A ground-state bootstrap for a spin-½ chain with XXZ, XX and Z terms

Each site n ∈ ℤ has a spin ½, with Pauli matrices Xₙ, Yₙ, Zₙ, and

H = Σₙ [−XₙXₙ₊₁Zₙ₊₂ + 0.5 XₙXₙ₊₁ − 0.25 Zₙ].

Without a trial state, bound ⟨Zₙ⟩ and the energy per site, e, in every translation-invariant ground state.

Bounds are rounded outwards (lower ones down, upper ones up). Widths and percentages come from the printed bounds.

A ground state is stationary and no local operator A can lower its energy, so ⟨[H, A]⟩ = 0 and ⟨A†[H, A]⟩ ≥ 0. Here

[H, Xₙ] = 2i(−0.25Yₙ − Xₙ₋₂Xₙ₋₁Yₙ),
[H, Yₙ] = 2i(0.25Xₙ + 0.5Xₙ₋₁Zₙ + 0.5ZₙXₙ₊₁ + Xₙ₋₂Xₙ₋₁Xₙ − Xₙ₋₁ZₙZₙ₊₁ − ZₙXₙ₊₁Zₙ₊₂),
[H, Zₙ] = 2i(−0.5Xₙ₋₁Yₙ − 0.5YₙXₙ₊₁ + Xₙ₋₁YₙZₙ₊₁ + YₙXₙ₊₁Zₙ₊₂).

A semidefinite program over locally translation-invariant density matrices on four spins gives only ⟨Zₙ⟩ ≥ −1. Each line adds one equation, or the real part of one inequality, rescaled and with its strings translated to the origin. It was picked for its gain and brevity, from up to 12 violated ones tried at that step. Its value at the previous optimum and the program's new bound follow.
- A = Y₁ + iX₂ − iZ₁X₂: ⟨13Z₁ − 7X₁X₂ + Y₁Y₂ − 2Z₁Z₂ − 4X₁X₃ − 4Z₁Z₃ + 20X₁X₂Z₃ + 2X₁Z₂X₃ + 4X₁X₂X₃X₄⟩ ≥ 4 (was −19.00), and now ⟨Zₙ⟩ ≥ −0.635.
- A = X₁Y₂: ⟨2Z₁ + X₁X₂ − Y₁Y₂ − 4Z₁Z₂ + 4X₁X₃ + 2X₁Z₂X₃ − 4X₁X₂Y₃Y₄ − 4X₁Z₂X₃Z₄⟩ = 0 (was −2.54), and now ⟨Zₙ⟩ ≥ −0.541.
- A = Y₁ + iX₂ − 2iZ₁X₂: ⟨24Z₁ − 19X₁X₂ + Y₁Y₂ − 4Z₁Z₂ − 8X₁X₃ − 4Z₁Z₃ + 32X₁X₂Z₃ + 2X₁Z₂X₃ + 4X₁X₂X₃X₄⟩ ≥ 8 (was 6.43), and now ⟨Zₙ⟩ ≥ −0.531.
- A = Y₁X₂: ⟨2Z₁ + X₁X₂ − Y₁Y₂ − 4Z₁Z₃ + 2X₁Z₂X₃ + 4X₁X₂X₃X₄⟩ = 0 (was −1.20), and now ⟨Zₙ⟩ ≥ −0.523.

Starting afresh from ⟨Zₙ⟩ ≤ 1:
- A = Z₁Y₂X₃: ⟨2Z₁Z₂ − 4Y₁Z₂Y₃ + Z₁X₂X₃ − Z₁Y₂Y₃ − 4Z₁Z₂Z₄ − 2X₁Y₂Y₃X₄⟩ = 0 (was −2.00), and now ⟨Zₙ⟩ ≤ 0.904.
- A = 2Z₂ − iY₁X₂: ⟨Z₁ − 10X₁X₂ + 4Z₁Z₂ + 20X₁X₂Z₃ − 8Z₁Z₂Z₃⟩ ≥ 0 (was −1.66), and now ⟨Zₙ⟩ ≤ 0.883.
- A = Y₁X₂: ⟨2Z₁ + X₁X₂ − Y₁Y₂ − 4Z₁Z₃ + 2X₁Z₂X₃ + 4X₁X₂X₃X₄⟩ = 0 (was −0.68), and now ⟨Zₙ⟩ ≤ 0.869.
- A = X₁Z₂ + 2Z₁X₂ + iZ₁Y₂: ⟨4Z₁ − 25X₁X₂ − Y₁Y₂ + 8Z₁Z₂ + 4Z₁Z₃ + 40X₁X₂Z₃ + 2X₁Z₂X₃ − 16Z₁Z₂Z₃ − 4X₁X₂X₃X₄⟩ ≥ 4 (was 2.78), and now ⟨Zₙ⟩ ≤ 0.853.

Starting afresh from e ≤ 0.967:
- A = 2Y₂ − 2iX₁Z₂ + iZ₁X₂: ⟨45Z₁ − 36X₁X₂ + 8Y₁Y₂ − 8Z₁Z₂ − 16X₁X₃ + 100X₁X₂Z₃ − 16Y₁Y₂Z₃ + 16Z₁Z₂Z₃ + 32X₁X₃Z₄⟩ ≥ 16 (was −137.68), and now e ≤ 0.243.
- A = 2Y₁ − iX₁Z₂ − 2iZ₁X₂: ⟨37Z₁ − 36X₁X₂ − 8Y₁Y₂ + 8Z₁Z₂ − 16X₁X₃ + 76X₁X₂Z₃ + 16Y₁Y₂Z₃ − 16Z₁Z₂Z₃ − 16X₁X₂Z₄⟩ ≥ 16 (was −39.50), and now e ≤ 0.026.
- A = 2Y₁ + 2Y₁Z₂ − Z₁Y₂: ⟨5Z₁ − 2X₁X₂ + 2Y₁Y₂ + 16Z₁Z₂ + 8X₁X₃ + 84X₁X₂Z₃ + 4X₁Z₂X₃ − 16X₁X₃Z₄ + 8X₁X₂Y₃Y₄ + 32X₁X₂Z₃Z₄ − 8X₁Z₂X₃Z₄⟩ ≥ 0 (was −45.07), and now e ≤ 0.003.

The state may be averaged over complex conjugation and over the Pauli strings that commute with H, which settles many equations. With the remaining ones that fit the window (for single strings A within it), and the inequalities of all A on k adjacent spins, the bounds are as follows. Widths are those of e, relative to the estimate |e| ≈ 0.70096 from the trial state below.

spins | k | equations | ⟨Zₙ⟩ | e | width / |e| | time
3 | 1 | 0 | −0.951 to 1 | −1.025 to −0.085 | 134% | 0.05 s
4 | 2 | 3 | −0.483 to 0.845 | −0.803 to −0.183 | 88% | 0.09 s
5 | 3 | 14 | −0.394 to 0.499 | −0.710 to −0.456 | 36% | 0.5 s
6 | 3 | 61 | −0.362 to 0.441 | −0.7050 to −0.459 | 35% | 6 s

A matrix-product state of bond dimension 32 has ⟨Zₙ⟩ = −0.3445 and proves e ≤ −0.70096. On six spins:

conditions | ⟨Zₙ⟩
equations only | −0.577 to 0.652
equations, k = 1 | −0.452 to 0.652
equations, k = 2 | −0.383 to 0.651
equations, k = 3 | −0.362 to 0.441
e ≤ −0.70096 only | −0.391 to −0.281
equations, k = 3, e ≤ −0.70096 | −0.354 to −0.315

The interval from commutators, of width 0.803, is 7.3 times wider than the one from the trial energy, of width 0.110. On six spins positivity alone gives e ≥ −0.7050, and commutators add nothing to these digits. Without a trial state, the best bounds are −0.362 ≤ ⟨Zₙ⟩ ≤ 0.441 and −0.7050 ≤ e ≤ −0.459. They come from the first table's row for six spins. The programs' certificates are not printed.